CO₃²⁹⁺ as an even chain: a two-sided bound from Temple's inequality, with the next level bounded by Sturmians

An electron moves around these fixed nuclei, with positions (x, y, z) in bohr:
  1: charge 6 at (0, 0, −0.421)
  2: charge 8 at (0, 0, −0.181)
  3: charge 8 at (0, 0, 0.059)
  4: charge 8 at (0, 0, 0.299)
E is the ground-state energy. In atomic units, without the constant repulsion between the nuclei, H = −∇²/2 + V, where V is the sum over the nuclei of −(charge)/(distance from the nucleus). Write Δ for ∇².
A variational calculation with many Gaussians gives E ≈ −114.46 (computed). It guides the search, but the proof does not rely on it. The task is to bound E from both sides, without a basis set. Proved bounds are rounded outwards at each step, and the window comes from the printed bounds.

Let E₁ be the next level among states that are even in x and y, as the lowest one is. On these states (H − E)(H − E₁) ≥ 0, as no level lies between. For a trial state with mean ⟨H⟩ < E₁ and variance σ² = ⟨H²⟩ − ⟨H⟩², that gives
  ⟨H⟩ − σ²/(E₁ − ⟨H⟩) ≤ E ≤ ⟨H⟩ (Temple's inequality).
E₁ may be replaced by a proved lower bound that is still above ⟨H⟩, but not by a variational estimate, which is too high. So first bound E₁ from below.

Let T = (k² − ∇²)/2. By the Birman–Schwinger principle, H has as many levels below −k²/2 as −kT⁻¹V has eigenvalues above k. For one nucleus of charge Z, that operator's eigenvalues are Z/n, and its eigenfunctions are the Sturmians of shell n, which are hydrogen-like orbitals that all have the exponent k. Keep the shells n ≤ N on each nucleus, and raise its other eigenvalues to Z/(N + 1). In the inner product ⟨f|T|g⟩, that gives
  −kT⁻¹V ≤ C + F,
where the number C is the sum of Z/(N + 1) over the nuclei, and F is the sum of Z(1/n − 1/(N + 1)) times the projection on each shell that is kept. F has finite rank, so its eigenvalues are those of a small matrix of the Sturmians' overlaps. These are polynomials times exponentials, such as (1 + kR) exp(−kR) for two 1s Sturmians a distance R apart. If C plus F's second largest eigenvalue on these states is at most k, then E₁ ≥ −k²/2. Here are the smallest such k, rounded up, as shells are added:
  N | size of the matrix | C | k | F's two largest eigenvalues | −k²/2, rounded down
  1 | 4 | 15.000 | 19.1 | 4.333, 4.015 | −182.5
  2 | 12 | 10.000 | 15.8 | 6.531, 5.721 | −124.9
  3 | 28 | 7.500 | 14.6 | 8.444, 7.046 | −106.6
At k = 14.6, the condition was verified in interval arithmetic, which proves E₁ ≥ −106.6.

Terms that are alike share a coefficient, and are written as sums:
  Σ is over all the nuclei
  Σ_A is over nucleus 1
  Σ_B is over nucleus 2
  Σ_C is over nucleus 3
  Σ_K is over the pair (1, 2), 0.24 apart
  Σ_L is over the pair (2, 3), 0.24 apart
  Σ_M is over the pair (3, 4), 0.24 apart
Inside a sum, a is the electron's distance from the first nucleus and b from the second. So |∇a| = 1 and Δa = 2/a, and c = ∇a·∇b is the cosine of the angle between the directions to the two nuclei. Also r² = x² + y² + z².

Now take ψ = P, with P a combination of Slater-like functions, so that Hψ = VP − ΔP/2. The variance is the mean square of Hψ/ψ − ⟨H⟩, the deviation of the local energy. The tables of regions show where that is large, but do not steer the search. Each round scans a fixed list of functions, with exponents and constants sized from the variational calculation, skipping any that are nearly combinations of those in use. Of the candidates that do not raise ⟨H⟩ too far, it keeps the one that gives the least σ². The others shown are sampled afterwards, favouring a low σ² or ⟨H⟩ but leaving out near-ties with the one kept. These rounds are only computed, and the last state is then treated rigorously.

Using the computed E, draw an exponent at random near 0.9√(−2E), and round it. Start with equal orbitals on all the nuclei, P = Σ(exp(−14a)).
Then ⟨H⟩ ≈ −97.2 and σ² ≈ 5700. As ⟨H⟩ is above −106.6, this gives no lower bound yet.

Round 1. The variance comes from these regions:
  region | probability | share of σ² | mean deviation there
  within 0.1 of nucleus 1 | 11% | 41% | 80
  within 0.1 of nucleus 2 | 13% | 15% | 12
  within 0.1 of nucleus 3 | 13% | 14% | 8
  within 0.1 of nucleus 4 | 11% | 19% | 43
  in between | 51% | 11% | −31
  over 0.3 from every nucleus | 1% | under 0.5% | −28
Some of the candidates have these Laplacians:
  f = Σ_C(a² exp(−14a)), Δf = Σ_C((6 − 84a + 196a²) exp(−14a)).
  f = Σ_L(b exp(−14a)), Δf = Σ_L((2/b − 28b/a + 196b − 28c) exp(−14a)).
  f = Σ_M((a + b)² exp(−7a − 7b)), Δf = Σ_M((4(a + b)/a − 14(a + b)²/a + 4(a + b)/b − 14(a + b)²/b + 4(1 + c) − 56(1 + c)(a + b) + 98(1 + c)(a + b)²) exp(−7a − 7b)).
  f = Σ_M(exp(−11.2a − 2.8b)), Δf = Σ_M((−22.4/a − 5.6/b + 7.84(17 + 8c)) exp(−11.2a − 2.8b)).
  f = Σ_K((b² − a²) exp(−40b)), Δf = Σ_K((80a²/b − 240b − 1600a² + 160ac + 1600b²) exp(−40b)).
  f = Σ_L((a + b) exp(−7a − 7b)), Δf = Σ_L((2/a + 2/b − 56 − 14a/b − 14b/a + 98a + 98b − 28c + 98ac + 98bc) exp(−7a − 7b)).
With the coefficients that minimize σ² for each of the 90 candidates, the results include:
  function | its coefficient | ⟨H⟩ | σ²
  Σ_C(a² exp(−14a)) | 180 | −103.51 | 1270
  Σ_L(b exp(−14a)) | 7.5 | −99.15 | 4740
  Σ_M((a + b)² exp(−7a − 7b)) | 64 | −101.33 | 966
  Σ_M(exp(−11.2a − 2.8b)) | 26 | −103.33 | 1900
  Σ_K((b² − a²) exp(−40b)) | 3.7 | −97.58 | 5080
  Σ_L((a + b) exp(−7a − 7b)) | 37 | −112.17 | 397
Keep Σ_L((a + b) exp(−7a − 7b)). Rounded, P = Σ(exp(−14a)) + 40 Σ_L((a + b) exp(−7a − 7b)).
Then ⟨H⟩ ≈ −112.1 and σ² ≈ 400. Temple's correction is about 400/5.5 ≈ 73.

Round 2. The variance comes from these regions:
  region | probability | share of σ² | mean deviation there
  within 0.1 of nucleus 1 | 1% | 25% | 34
  within 0.1 of nucleus 2 | 12% | 18% | −15
  within 0.1 of nucleus 3 | 12% | 22% | −19
  within 0.1 of nucleus 4 | 2% | 9% | 2
  in between | 69% | 25% | 5
  over 0.3 from every nucleus | 4% | 1% | 12
Some of the candidates have these Laplacians:
  f = Σ_L((a − b)² exp(−7a − 7b)), Δf = Σ_L((4(a − b)/a − 14(a − b)²/a − 4(a − b)/b − 14(a − b)²/b + 4(1 − c) + 98(1 + c)(a − b)²) exp(−7a − 7b)).
  f = Σ_L(ab exp(−7a − 7b)), Δf = Σ_L((2a/b + 2b/a − 14a(2 + c) − 14b(2 + c) + 2c + 98ab(1 + c)) exp(−7a − 7b)).
  f = z² exp(−14√(0.02 + r²))/(0.02 + r²), Δf = (2/(0.02 + r²) − 98z²/((0.02 + r²)√(0.02 + r²)) − 14z²/(0.02 + r²)² + 196r²z²/(0.02 + r²)² + 70r²z²/((0.02 + r²)²√(0.02 + r²)) + 8r²z²/(0.02 + r²)³) exp(−14√(0.02 + r²)).
With the coefficients that minimize σ² for each of the 89 candidates, the results include:
  function | its coefficient | ⟨H⟩ | σ²
  Σ_L((a − b)² exp(−7a − 7b)) | 180 | −112.64 | 187
  Σ_L(ab exp(−7a − 7b)) | −460 | −112.22 | 193
  Σ_M(exp(−11.2a − 2.8b)) | 5.3 | −113.27 | 223
  z² exp(−14√(0.02 + r²))/(0.02 + r²) | 3.8 | −112.49 | 381
Keep Σ_L((a − b)² exp(−7a − 7b)). Rounded, P = Σ(exp(−14a)) + 80 Σ_L((a + b) exp(−7a − 7b)) + 180 Σ_L((a − b)² exp(−7a − 7b)).
Then ⟨H⟩ ≈ −112.7 and σ² ≈ 190. Temple's correction is about 190/6.1 ≈ 31.

Round 3. The variance comes from these regions:
  region | probability | share of σ² | mean deviation there
  within 0.1 of nucleus 1 | 1% | 8% | −1
  within 0.1 of nucleus 2 | 14% | 11% | −5
  within 0.1 of nucleus 3 | 14% | 14% | −9
  within 0.1 of nucleus 4 | 1% | 6% | −31
  in between | 67% | 58% | 3
  over 0.3 from every nucleus | 3% | 3% | 13
Some of the candidates have these Laplacians:
  f = Σ_B(exp(−20a)), Δf = Σ_B((400 − 40/a) exp(−20a)).
  f = Σ_L(exp(−7a − 7b)), Δf = Σ_L((−14/a − 14/b + 98 + 98c) exp(−7a − 7b)).
  f = Σ_L(exp(−10a − 10b)), Δf = Σ_L((−20/a − 20/b + 200 + 200c) exp(−10a − 10b)).
  f = Σ_M(exp(−7a − 7b)), Δf = Σ_M((−14/a − 14/b + 98 + 98c) exp(−7a − 7b)).
  f = Σ_K(ab exp(−7a − 7b)), Δf = Σ_K((2a/b + 2b/a − 14a(2 + c) − 14b(2 + c) + 2c + 98ab(1 + c)) exp(−7a − 7b)).
  f = Σ_C(a³ exp(−14a)), Δf = Σ_C((12a − 112a² + 196a³) exp(−14a)).
With the coefficients that minimize σ² for each of the 88 candidates, the results include:
  function | its coefficient | ⟨H⟩ | σ²
  Σ_B(exp(−20a)) | no gain (meaning under about 1%)
  Σ_L(exp(−7a − 7b)) | 19 | −112.83 | 91.8
  Σ_L(exp(−10a − 10b)) | 22 | −112.83 | 94.2
  Σ_M(exp(−7a − 7b)) | 8.8 | −113.62 | 137
  Σ_K(ab exp(−7a − 7b)) | 28 | −112.58 | 184
  Σ_C(a³ exp(−14a)) | −280 | −112.78 | 173
Keep Σ_L(exp(−7a − 7b)). Rounded, P = Σ(exp(−14a)) + 90 Σ_L((a + b) exp(−7a − 7b)) + 300 Σ_L((a − b)² exp(−7a − 7b)) + 20 Σ_L(exp(−7a − 7b)).
Then ⟨H⟩ ≈ −112.9 and σ² ≈ 94. Temple's correction is about 94/6.3 ≈ 15.

Round 4. The variance comes from these regions:
  region | probability | share of σ² | mean deviation there
  within 0.1 of nucleus 1 | under 0.5% | 6% | −21
  within 0.1 of nucleus 2 | 16% | 8% | 1
  within 0.1 of nucleus 3 | 16% | 11% | −2
  within 0.1 of nucleus 4 | under 0.5% | 14% | −50
  in between | 65% | 59% | within ±0.5
  over 0.3 from every nucleus | 3% | 2% | 8
Some of the candidates have these Laplacians:
  f = z² exp(−20√(0.02 + r²)), Δf = (2 + 400r²z²/(0.02 + r²) + 20r²z²/((0.02 + r²)√(0.02 + r²)) − 140z²/√(0.02 + r²)) exp(−20√(0.02 + r²)).
  f = Σ_L((a² − b²) exp(−40a)), Δf = Σ_L((−240a + 80b²/a + 1600a² − 1600b² + 160bc) exp(−40a)).
With the coefficients that minimize σ² for each of the 87 candidates, the results include:
  function | its coefficient | ⟨H⟩ | σ²
  z² exp(−20√(0.02 + r²)) | 1000 | −113.14 | 77.5
  z² exp(−14√(0.02 + r²))/(0.02 + r²) | 11 | −113.06 | 80.4
  Σ_M(exp(−7a − 7b)) | 16 | −114.19 | 31.2
  Σ_L((a² − b²) exp(−40a)) | 2.1 | −112.86 | 90.9
Keep Σ_M(exp(−7a − 7b)). Rounded, P = Σ(exp(−14a)) + 80 Σ_L((a + b) exp(−7a − 7b)) + 250 Σ_L((a − b)² exp(−7a − 7b)) + 22 Σ_L(exp(−7a − 7b)) + 16 Σ_M(exp(−7a − 7b)).
Then ⟨H⟩ ≈ −114.2 and σ² ≈ 32. Temple's correction is about 32/7.6 ≈ 4.2.

Round 5. The variance comes from these regions:
  region | probability | share of σ² | mean deviation there
  within 0.1 of nucleus 1 | under 0.5% | 13% | −18
  within 0.1 of nucleus 2 | 12% | 13% | within ±0.5
  within 0.1 of nucleus 3 | 18% | 5% | −2.3
  within 0.1 of nucleus 4 | 3% | 9% | −3
  in between | 65% | 57% | 1
  over 0.3 from every nucleus | 2% | 3% | 6
Some of the candidates have these Laplacians:
  f = Σ_K(a exp(−14b)), Δf = Σ_K((2/a − 28a/b + 196a − 28c) exp(−14b)).
  f = Σ_C(exp(−20a)), Δf = Σ_C((400 − 40/a) exp(−20a)).
  f = Σ_M(exp(−20a − 20b)), Δf = Σ_M((−40/a − 40/b + 800 + 800c) exp(−20a − 20b)).
  f = Σ_K(exp(−14b)/(0.2 + a)), Δf = Σ_K((−28/(b(0.2 + a)) + 196/(0.2 + a) − 2/(a(0.2 + a)²) + 28c/(0.2 + a)² + 2/(0.2 + a)³) exp(−14b)).
  f = Σ_A(a exp(−14a)), Δf = Σ_A((2/a − 56 + 196a) exp(−14a)).
  f = Σ_K(b exp(−14a)), Δf = Σ_K((2/b − 28b/a + 196b − 28c) exp(−14a)).
  f = Σ_K(exp(−7a − 7b)/(a + b)), Δf = Σ_K((−14/(a(a + b)) − 14/(b(a + b)) + 98(1 + c)/(a + b) − 2/(a(a + b)²) − 2/(b(a + b)²) + 28(1 + c)/(a + b)² + 4(1 + c)/(a + b)³) exp(−7a − 7b)).
With the coefficients that minimize σ² for each of the 86 candidates, the results include:
  function | its coefficient | ⟨H⟩ | σ²
  Σ_K(a exp(−14b)) | −4.9 | −114.23 | 25.6
  Σ_C(exp(−20a)) | no gain
  Σ_M(exp(−20a − 20b)) | −18 | −114.23 | 29.7
  Σ_K(exp(−14b)/(0.2 + a)) | no gain
  Σ_A(a exp(−14a)) | 5.5 | −114.26 | 26.3
  Σ_K(b exp(−14a)) | −2.4 | −114.20 | 26.3
  Σ_K(exp(−7a − 7b)/(a + b)) | 1.0 | −114.26 | 24.5
Keep Σ_K(exp(−7a − 7b)/(a + b)). Rounded, P = Σ(exp(−14a)) + 100 Σ_L((a + b) exp(−7a − 7b)) + 350 Σ_L((a − b)² exp(−7a − 7b)) + 30 Σ_L(exp(−7a − 7b)) + 20 Σ_M(exp(−7a − 7b)) + Σ_K(exp(−7a − 7b)/(a + b)).
Then ⟨H⟩ ≈ −114.3 and σ² ≈ 25. Temple's correction is about 25/7.7 ≈ 3.2.

Round 6. The variance comes from these regions:
  region | probability | share of σ² | mean deviation there
  within 0.1 of nucleus 1 | under 0.5% | 14% | −2
  within 0.1 of nucleus 2 | 13% | 14% | 1
  within 0.1 of nucleus 3 | 18% | 4% | −1.7
  within 0.1 of nucleus 4 | 2% | 17% | −5
  in between | 65% | 48% | 0.2
  over 0.3 from every nucleus | 2% | 3% | 5
Some of the candidates have these Laplacians:
  f = Σ_B(exp(−14a)/(0.2 + a)), Δf = Σ_B((−28/(a(0.2 + a)) + 196/(0.2 + a) − 2/(a(0.2 + a)²) + 28/(0.2 + a)² + 2/(0.2 + a)³) exp(−14a)).
  f = r² exp(−14√(0.05 + r²)), Δf = (6 + 196r⁴/(0.05 + r²) + 14r⁴/((0.05 + r²)√(0.05 + r²)) − 98r²/√(0.05 + r²)) exp(−14√(0.05 + r²)).
  f = Σ_K(exp(−20a − 20b)), Δf = Σ_K((−40/a − 40/b + 800 + 800c) exp(−20a − 20b)).
With the coefficients that minimize σ² for each of the 85 candidates, the results include:
  function | its coefficient | ⟨H⟩ | σ²
  Σ_B(exp(−14a)/(0.2 + a)) | −0.16 | −114.28 | 21.9
  r² exp(−14√(0.05 + r²)) | −160 | −114.25 | 23.7
  Σ_K(exp(−20a − 20b)) | −110 | −114.30 | 16.3
  Σ_A(a exp(−14a)) | 8.3 | −114.31 | 17.4
Keep Σ_K(exp(−20a − 20b)). Rounded, P = Σ(exp(−14a)) + 100 Σ_L((a + b) exp(−7a − 7b)) + 340 Σ_L((a − b)² exp(−7a − 7b)) + 32 Σ_L(exp(−7a − 7b)) + 20 Σ_M(exp(−7a − 7b)) + 3 Σ_K(exp(−7a − 7b)/(a + b)) − 110 Σ_K(exp(−20a − 20b)).
Then ⟨H⟩ ≈ −114.3 and σ² ≈ 17. Temple's correction is about 17/7.7 ≈ 2.2.

Round 7. The variance comes from these regions:
  region | probability | share of σ² | mean deviation there
  within 0.1 of nucleus 1 | 1% | 11% | 9
  within 0.1 of nucleus 2 | 14% | 10% | 1.2
  within 0.1 of nucleus 3 | 17% | 8% | −2.3
  within 0.1 of nucleus 4 | 2% | 24% | −5
  in between | 64% | 43% | 0.3
  over 0.3 from every nucleus | 2% | 4% | 5
Some of the candidates have these Laplacians:
  f = Σ_M(a exp(−14b)), Δf = Σ_M((2/a − 28a/b + 196a − 28c) exp(−14b)).
  f = Σ_A(exp(−14a)/(0.5 + a)), Δf = Σ_A((−28/(a(0.5 + a)) + 196/(0.5 + a) − 2/(a(0.5 + a)²) + 28/(0.5 + a)² + 2/(0.5 + a)³) exp(−14a)).
  f = Σ_K(exp(−2.8a − 11.2b)), Δf = Σ_K((−5.6/a − 22.4/b + 7.84(17 + 8c)) exp(−2.8a − 11.2b)).
  f = Σ_L((b² − a²) exp(−40b)), Δf = Σ_L((80a²/b − 240b − 1600a² + 160ac + 1600b²) exp(−40b)).
  f = Σ_B(a² exp(−20a)), Δf = Σ_B((6 − 120a + 400a²) exp(−20a)).
With the coefficients that minimize σ² for each of the 84 candidates, the results include:
  function | its coefficient | ⟨H⟩ | σ²
  Σ_M(a exp(−14b)) | 18 | −114.377 | 9.83
  Σ_A(exp(−14a)/(0.5 + a)) | −0.34 | −114.334 | 11.6
  Σ_K(exp(−2.8a − 11.2b)) | 0.84 | −114.283 | 16.1
  Σ_L((b² − a²) exp(−40b)) | no gain
  Σ_B(a² exp(−20a)) | 96 | −114.293 | 15.6
Keep Σ_M(a exp(−14b)). Rounded, P = Σ(exp(−14a)) + 250 Σ_L((a + b) exp(−7a − 7b)) + 1000 Σ_L((a − b)² exp(−7a − 7b)) + 90 Σ_L(exp(−7a − 7b)) + 60 Σ_M(exp(−7a − 7b)) + 8.6 Σ_K(exp(−7a − 7b)/(a + b)) − 300 Σ_K(exp(−20a − 20b)) + 20 Σ_M(a exp(−14b)).
Then ⟨H⟩ ≈ −114.4 and σ² ≈ 10. Temple's correction is about 10/7.8 ≈ 1.3.
One more round still finds a gain, but only seven rounds were planned, so stop here.

For the last state kept, integration with interval arithmetic on boxes, with separate bounds at the nuclei and far away, gives −114.40 ≤ ⟨H⟩ ≤ −114.36 and σ² ≤ 10.3. Temple's correction is at most 10.3/7.76 ≤ 1.33, which proves −115.73 ≤ E ≤ −114.36, a window of 1.4.